Bounds on the addition energy of a hexagonal prism in the Hubbard model

The 12 sites have one orbital each, and the 18 bonds are 1–2–3–4–5–6, 7–8–9–10–11–12, 1–6, 1–7, 2–8, 3–9, 4–10, 5–11, 6–12 and 7–12. The Hamiltonian is H = −t Σ hᵢⱼ + U Σ nᵢ↑nᵢ↓, where hᵢⱼ = Σσ (c†ᵢσ cⱼσ + h.c.) hops along a bond. Here t = 1 and U = 6, so energies are in units of t.

E(N) is the lowest energy of this finite lattice model with N electrons and any spin. We bound Δ = E(9) + E(7) − 2E(8).

Bounds are rounded outwards (lower ones down, upper ones up, after a tiny safety margin that can shift even round values). Differences and percentages come from the printed numbers.

The one-electron levels are ±3, ±2 (twice), ±1 and 0 (four times), so eight free electrons close a shell below a gap of 1.000.

energy | N = 7 | N = 8 | N = 9 | second difference
free electrons | −15.000 | −16.000 | −16.000 | 1.000
least interaction energy | 0 | 0 | 0 | 0
best determinant found (upper bounds) | −9.421 | −9.035 | −8.156 | 0.493
Lanczos vector (upper bounds) | −11.608 | −11.449 | −10.329 | 0.961

The Lanczos vectors have spins 1/2, 0 and 1/2. To prove Δ > 0, lower bounds on E(7) and E(9) must add up to more than 2×(−11.449) = −22.898. For each N we minimize ⟨H⟩ over moments for which ⟨A†B⟩ is a positive semidefinite matrix and ⟨A†(Σnᵢ − N)⟩ = 0, averaging over the 24 permutations of the sites that preserve H, and verify the dual solution in interval arithmetic. For N = 7 and 9 every multiplet has a member with total Sᶻ = ½, so that is fixed too. Rung 0 draws A and B from 1, cᵢσ, nᵢ, nᵢ↑nᵢ↓, cᵢ↑cᵢ↓ and the spins Sᵢ, and each later rung adds a family, all together with adjoints, spin-rotated images and i ↔ j.

rung | added | most moments | seconds | E(7) ≥ | E(8) ≥ | E(9) ≥ | Δ ≥ | Δ ≤
0 | – | 73 | 0.2 | −15.001 | −16.001 | −16.001 | −8.104 | 10.065
1 | nᵢ↓cᵢ↑ on the 12 sites | 101 | 0.3 | −12.728 | −12.775 | −12.516 | −2.346 | 3.613
2 | Sᶻᵢcⱼ↑ + S⁻ᵢcⱼ↓ on the 18 bonds | 239 | 1.1 | −12.262 | −12.182 | −11.498 | −0.862 | 2.427
3 | Sᶻᵢcₖ↑ + S⁻ᵢcₖ↓ on the 24 pairs i, k two bonds apart | 567 | 5.6 | −12.055 | −11.896 | −11.125 | −0.282 | 1.855
4 | c†ᵢσ cⱼσ′ and cᵢσ cⱼσ′ on the 18 bonds | 770 | 7.7 | −12.048 | −11.894 | −11.122 | −0.272 | 1.851
5 | nᵢcⱼ↑ on the 18 bonds | 1079 | 20 | −12.011 | −11.858 | −11.067 | −0.180 | 1.779
6 | Sᵢ×Sⱼ on the 18 bonds | 1155 | 18 | −12.011 | −11.857 | −11.067 | −0.180 | 1.777
7 | S⁺ᵢcⱼ↓ on the 18 bonds | 1554 | 65 | −11.989 | −11.857 | −11.063 | −0.154 | 1.777

No rung decides the sign of Δ, which the trial states put at 0.961. The last brackets on the three energies are 0.381, 0.408 and 0.734 wide, which makes that on Δ 1.931 wide, or 201% of the trial states' |Δ|.

Rung 7 gives these bounds when it is told less about the sector.

rung 7 with | E(7) ≥ | E(8) ≥ | E(9) ≥ | Δ ≥ | Δ ≤
no condition on Sᶻ | −12.079 | −11.857 | −11.096 | −0.277 | 1.777
only ⟨Σnᵢ⟩ = N | −12.079 | −11.857 | −11.096 | −0.277 | 1.777

These are some of the last rung's uncertified moments, with the symmetry-averaged trial states' in brackets.

moment | N = 7 | N = 8 | N = 9
⟨n₁⟩ | 0.583 (0.583) | 0.667 (0.667) | 0.750 (0.750)
Σ⟨nᵢ↑nᵢ↓⟩ | 0.218 (0.278) | 0.314 (0.376) | 0.372 (0.453)

Around other electron numbers, rung 7 gives:

N | E(N) ≥ | E(N) ≤ | Δ ≥ | trial Δ | Δ ≤
4 | −9.405 | −9.211 | – | – | –
5 | −10.718 | −10.461 | −0.300 | 0.086 | 0.600
6 | −11.817 | −11.625 | 0.543 | 1.181 | 1.565
7 | −11.989 | −11.608 | −0.458 | 0.142 | 0.904
8 | −11.857 | −11.449 | −0.154 | 0.961 | 1.777
9 | −11.063 | −10.329 | −1.306 | 0.092 | 1.560
10 | −10.107 | −9.117 | −1.612 | 0.117 | 2.097
11 | −8.783 | −7.788 | −1.395 | −0.008 | 1.982
12 | −6.864 | −6.467 | – | – | –